Certifying the spin gap of a ring of 9 sites in the Hubbard model

The nine sites have one orbital each, and the nine bonds are 1–2–…–9 and 1–9. The Hamiltonian is H = −t Σ hᵢⱼ + U Σ nᵢ↑nᵢ↓, where hᵢⱼ = Σσ (c†ᵢσ cⱼσ + h.c.) hops along a bond. Here t = 1 and U = 6, so energies are in units of t.

For seven electrons in this finite lattice model, E(S) is the lowest energy with total spin S. Which spin lies lowest, and by how much?

Bounds are rounded outwards (lower ones down, upper ones up). Gaps and percentages come from the rounded numbers.

The one-electron levels are −2, −1.532 (twice), −0.347 (twice), 1 (twice) and 1.879 (twice), so seven free electrons leave an open shell, with one in the two orbitals at −0.347.

S | multiplets | free electrons | E(S) ≤ (numerical eigenvector)
1/2 | 6,048 | −10.48 | −6.154
3/2 | 3,780 | −9.29 | −5.693
5/2 | 720 | −6.76 | −4.636
7/2 | 36 | −3.76 | −3.758

The trial states suggest Δ = E(3/2) − E(1/2) ≈ 0.461, but a positive lower bound on Δ needs a lower bound on E(3/2) above −6.154. We minimize ⟨H⟩ over moments for which ⟨A†B⟩ is a positive semidefinite matrix, and verify the dual solution in interval arithmetic. The sector enters as ⟨A†Z⟩ = 0 for Z = Σnᵢ − 7 and the total Sᶻ − S and S⁺, which annihilate a multiplet's top state. Operators that lead to an impossible sector are set to annihilate the state. Moments are averaged over the 18 permutations of the sites that preserve H. Rung 0 draws A and B from 1, cᵢσ, nᵢ, nᵢ↑nᵢ↓, cᵢ↑cᵢ↓ and the spins Sᵢ, and each later rung adds a family, all together with adjoints, spin-rotated images and i ↔ j.

rung | added | moments | seconds | E(1/2) ≥ | E(3/2) ≥ | Δ ≥ | Δ ≤
0 | – | 43 and 43 | 0.07 | −10.476 | −9.291 | −3.137 | 4.783
1 | nᵢ↓cᵢ↑ on the 9 sites | 59 and 59 | 0.1 | −7.674 | −7.103 | −0.949 | 1.981
2 | Sᶻᵢcⱼ↑ + S⁻ᵢcⱼ↓ on the 9 bonds | 112 and 112 | 0.2 | −6.817 | −6.322 | −0.168 | 1.124
3 | Sᶻᵢcₖ↑ + S⁻ᵢcₖ↓ on the 9 pairs i, k two bonds apart | 197 and 197 | 0.5 | −6.735 | −6.260 | −0.106 | 1.042
4 | three-site density matrices, ρ ⪰ 0 on the 9 connected triples | 271 and 271 | 0.8 | −6.626 | −6.056 | 0.098 | 0.933
5 | nᵢcⱼ↑ on the 9 bonds | 358 and 358 | 1.5 | −6.564 | −5.996 | 0.158 | 0.871
6 | c†ᵢσ cⱼσ′ and cᵢσ cⱼσ′ on the 9 bonds | 425 and 425 | 2.0 | −6.562 | −5.996 | 0.158 | 0.869
7 | S⁺ᵢcⱼ↓ on the 9 bonds | 548 and 548 | 4.6 | −6.556 | −5.971 | 0.183 | 0.863
8 | the spin-½ parts of c†cc, one factor per site, on the 9 connected triples | 1029 and 1029 | 20 | −6.481 | −5.926 | 0.228 | 0.788

Rung 4 is the first to prove Δ > 0, and the last bracket is 121% as wide as the expected gap. For the other spins, rung 1 without the condition on S⁺ gives E(S) ≥ −5.890 for all S ≥ 5/2. So the ground state is a doublet, and these bounds put every other spin at least 0.228 higher. The differences of each rung's two lower bounds, 0.571, 0.495, 0.475, 0.570, 0.568, 0.566, 0.585 and 0.555 from rung 1 on, are only estimates. At rung 8, a rotation-invariant mixture with only ⟨S²⟩ ≥ 15/4 has 409 moments and gives E(3/2) ≥ −6.524, a loss of 0.598. Keeping Sᶻ = 3/2 but dropping the condition on S⁺ gives −5.926, with no loss at these digits.

Some uncertified moments at rung 8, beside the symmetry-averaged trial states', are:

moment | S = 1/2, optimum | S = 1/2, trial | S = 3/2, optimum | S = 3/2, trial
⟨Sᶻ₁⟩ | 0.056 | 0.056 | 0.167 | 0.167
⟨h₁₂⟩ | 0.911 | 0.896 | 0.817 | 0.804
electrons per orbital at −2.000 | 1.736 | 1.740 | 1.730 | 1.707
electrons per orbital at −1.532 | 1.676 | 1.689 | 1.390 | 1.360
electrons per orbital at −0.347 | 0.674 | 0.594 | 0.871 | 0.935
electrons per orbital at 1.000 | 0.105 | 0.170 | 0.245 | 0.184
electrons per orbital at 1.879 | 0.177 | 0.177 | 0.129 | 0.167

For other values of U the first rungs give these lower bounds on Δ.

U | E(1/2) ≤ | E(3/2) ≤ | difference | rung 1 | rung 2 | rung 3 | rung 4 | rung 5 | rung 6 | rung 7 | rung 8
−8 | −28.252 | −22.246 | 6.006 | 4.576 | 4.970 | 5.116 | 5.341 | 5.566 | 5.601 | 5.636 | 5.728
−2 | −13.689 | −11.884 | 1.805 | 1.295 | 1.419 | 1.469 | 1.549 | 1.658 | 1.662 | 1.679 | 1.727
1 | −9.272 | −8.281 | 0.991 | 0.767 | 0.868 | 0.888 | 0.915 | 0.943 | 0.944 | 0.951 | 0.969
2 | −8.310 | −7.471 | 0.839 | 0.285 | 0.558 | 0.585 | 0.660 | 0.710 | 0.712 | 0.730 | 0.767
4 | −6.969 | −6.356 | 0.613 | −0.474 | 0.106 | 0.150 | 0.300 | 0.362 | 0.362 | 0.390 | 0.438
8 | −5.638 | −5.280 | 0.358 | −1.236 | −0.339 | −0.260 | −0.022 | 0.036 | 0.036 | 0.059 | 0.099
16 | −4.723 | −4.555 | 0.168 | −1.717 | −0.654 | −0.523 | −0.190 | −0.158 | −0.158 | −0.143 | −0.115